Two-sided bounds on the ionization energies of 2-azetidinone

2-Azetidinone, C₃H₅NO, has the SMILES O=C1CCN1, whose order numbers its heavy atoms. The conformer taken has these (x, y, z) in Å and their images under x → −x: O1 (0, 0.09, −2.36), C2 (0, 0, −1.16), C3 (0, 0.98, 0.04), C4 (0, −0.29, 0.94), N5 (0, −1.08, −0.30), H on C3 (0.89, 1.61, 0.10), H on C4 (−0.90, −0.42, 1.56), H on N5 (0, −2.07, −0.47). Ĥ is the Coulomb Hamiltonian of 24 electrons (14 more are frozen) in 14 orbitals: 8a′² 9a′² 10a′² 11a′² 1a″² 12a′² 13a′² 2a″² 3a″² 14a′² 15a′² 4a″² of Hartree–Fock (RHF) in cc-pVDZ, and the lowest 2 of the 11 virtual combinations closest to the STO-3G space. Its rounded integrals define a finite-basis problem, not the continuum one. Energies are in eV, with totals counted from E(RHF) = −245.830 Eh. The Fock levels are 8a′ −27.40 (32% on C3), 9a′ −24.43 (34% on C4), 10a′ −21.36, 11a′ −18.28 (53% on O1), 1a″ −18.27 (29% on H), 12a′ −17.45, 13a′ −15.02 (24% on O1), 2a″ −14.88 (40% on H), 3a″ −14.35 (30% on O1), 14a′ −14.12, 15a′ −11.20 (64% on O1), 4a″ −10.70 (58% on N5), 5a″ 7.75 (59% on C2) and 16a′ 12.68 (41% on C4). Percentages are uncertified weights of orbitals on atoms (all H together) and, below, of vectors in excitations i → a of the RHF determinant (only the largest are listed).

ψ is the lowest of 1625 ¹A′ states (in Cs). Bound the vertical ionization energies I₁ ≤ I₂ ≤ …, counted within each symmetry, to ²A″ and ²A′ states of C₃H₅NO⁺ in the same orbitals, with trial spaces of up to n + 1 holes and n particles (1h, 2h1p, …) and sharp floors under higher levels. Bounds are rounded outwards. Widths are taken from the printed bounds; other table entries, intermediate steps and diagnostics use unrounded values.

As exceptions, the intervals for I + ε and comparisons between bounds come from the printed numbers. In the tables, the Ritz value θ₁ is an upper bound, and so is rounded up.

A converged Temple bound fixes ψ's energy at −0.8781. Counted from there, Ritz values θ_j are upper bounds on I_j. Let W be the Gram matrix of their residuals, with W₁₁ = σ₁². Let β_m be level m + 1, rounded down after an untimed diagonalization and proved by a Cholesky factorization, so that I_(m+1) ≥ β_m. If θ_m < β_m, the eigenvalues of the m×m matrix θ_j δ_jk − W_jk/√((β_m − θ_j)(β_m − θ_k)) are lower bounds on I₁ to I_m (Lehmann; Temple for m = 1).

²A″ has 9525 states, beginning with 92% 4a″ hole, 75% 3a″ hole, 85% 2a″ hole and 81% 1a″ hole, and β₁ = 13.09, β₂ = 14.23 and β₃ = 17.24. The bare 4a″ hole has θ = 10.703 + 0.878, and 48% of its variance is from 2h1p terms; its largest part is 15% 3a″ 4a″ → 5a″. At 3h2p, θ₁ = 9.794, θ₂ = 13.132, W₁₁ = 1.823, W₂₂ = 2.192 and |W₁₂| = 0.2157. Temple gives I₁ ≥ 9.794 − 1.823/(13.09 − 9.794) ≈ 9.24. For m = 2 the diagonal is 9.794 − 1.823/4.436 = 9.38 and 13.132 − 2.192/1.098 = 11.14, and the coupling 0.2157/√(4.436×1.098) = 0.0977, so I₁ ≥ 9.37 and I₂ ≥ 11.14.
space | size | ms | θ₁ | σ₁ | I₁ ≥ (m = 1) | I₁ ≥ (m = 2) | I₁ ≥ (m = 3) | I₂ without β₁ | I₃ without β₂
1h | 4 | 170 | 11.59 | 6.82 | −19.22 | – | −10.52 | [−4.29, 15.23] | [3.43, 15.76]
2h1p | 148 | 170 | 10.55 | 5.16 | 0.08 | −49.79 | −0.77 | [5.72, 13.85] | [7.52, 15.21]
3h2p | 1396 | 430 | 9.80 | 1.35 | 9.24 | 9.37 | 9.54 | [12.59, 13.14] | [13.56, 14.28]
4h3p | 5257 | 16000 | 9.768 | 0.583 | 9.665 | 9.691 | 9.722 | [13.017, 13.096] | [14.09, 14.24]
At 4h3p, m = 3 is 2.2 times as tight as Temple. At 2h1p, m = 2 is 5.8 times looser than Temple.

²A′ has 9585 states, beginning with 89% 15a′ hole, 87% 14a′ hole, 82% 13a′ hole and 73% 12a′ hole, and β₁ = 13.42, β₂ = 13.93 and β₃ = 15.65. The bare 15a′ hole has θ = 11.205 + 0.878, and 51% of its variance is from 2h1p terms; its largest part is 11% 15a′ 4a″ → 5a″. At 2h1p, Temple gives I₁ ≥ 10.589 − 4.864²/(13.42 − 10.589) ≈ 2.23.
space | size | ms | θ₁ | σ₁ | I₁ ≥ (m = 1) | I₁ ≥ (m = 2) | I₁ ≥ (m = 3) | I₂ without β₁ | I₃ without β₂
1h | 8 | 160 | 12.09 | 7.73 | −32.62 | – | – | ≤ 15.00 | ≤ 15.90
2h1p | 152 | 160 | 10.59 | 4.86 | 2.23 | – | −19.25 | [−9.22, 14.37] | [5.96, 14.82]
3h2p | 1412 | 440 | 9.96 | 1.42 | 9.38 | 8.87 | 9.60 | [12.44, 13.47] | [12.81, 13.98]
4h3p | 5273 | 17000 | 9.931 | 0.520 | 9.853 | 9.863 | 9.883 | [13.24, 13.44] | [13.72, 13.95]
At 4h3p, m = 3 is 1.6 times as tight as Temple. At 2h1p, m = 3 is 3.6 times looser than Temple.

The best bounds, including those from β, compare with Koopmans' theorem (ε is the Fock level, as rounded) as follows, for the distinct tabulated levels enclosed to within 2 eV:
state | largest part | I | width/I | Koopmans' −ε | I + ε
1 ²A″ | 92% 4a″ hole | [9.722, 9.768] | 0.47% | 10.70 | [−0.978, −0.932]
1 ²A′ | 89% 15a′ hole | [9.883, 9.931] | 0.48% | 11.20 | [−1.317, −1.269]
2 ²A″ | 75% 3a″ hole | [13.09, 13.096] | 0.046% | 14.35 | [−1.260, −1.254]
2 ²A′ | 87% 14a′ hole | [13.42, 13.44] | 0.15% | 14.12 | [−0.70, −0.68]
3 ²A′ | 82% 13a′ hole | [13.93, 13.95] | 0.14% | 15.02 | [−1.09, −1.07]
3 ²A″ | 85% 2a″ hole | [14.23, 14.24] | 0.070% | 14.88 | [−0.65, −0.64]

So 2 ²A″ lies at least 0.324 eV below 2 ²A′, against Koopmans' order.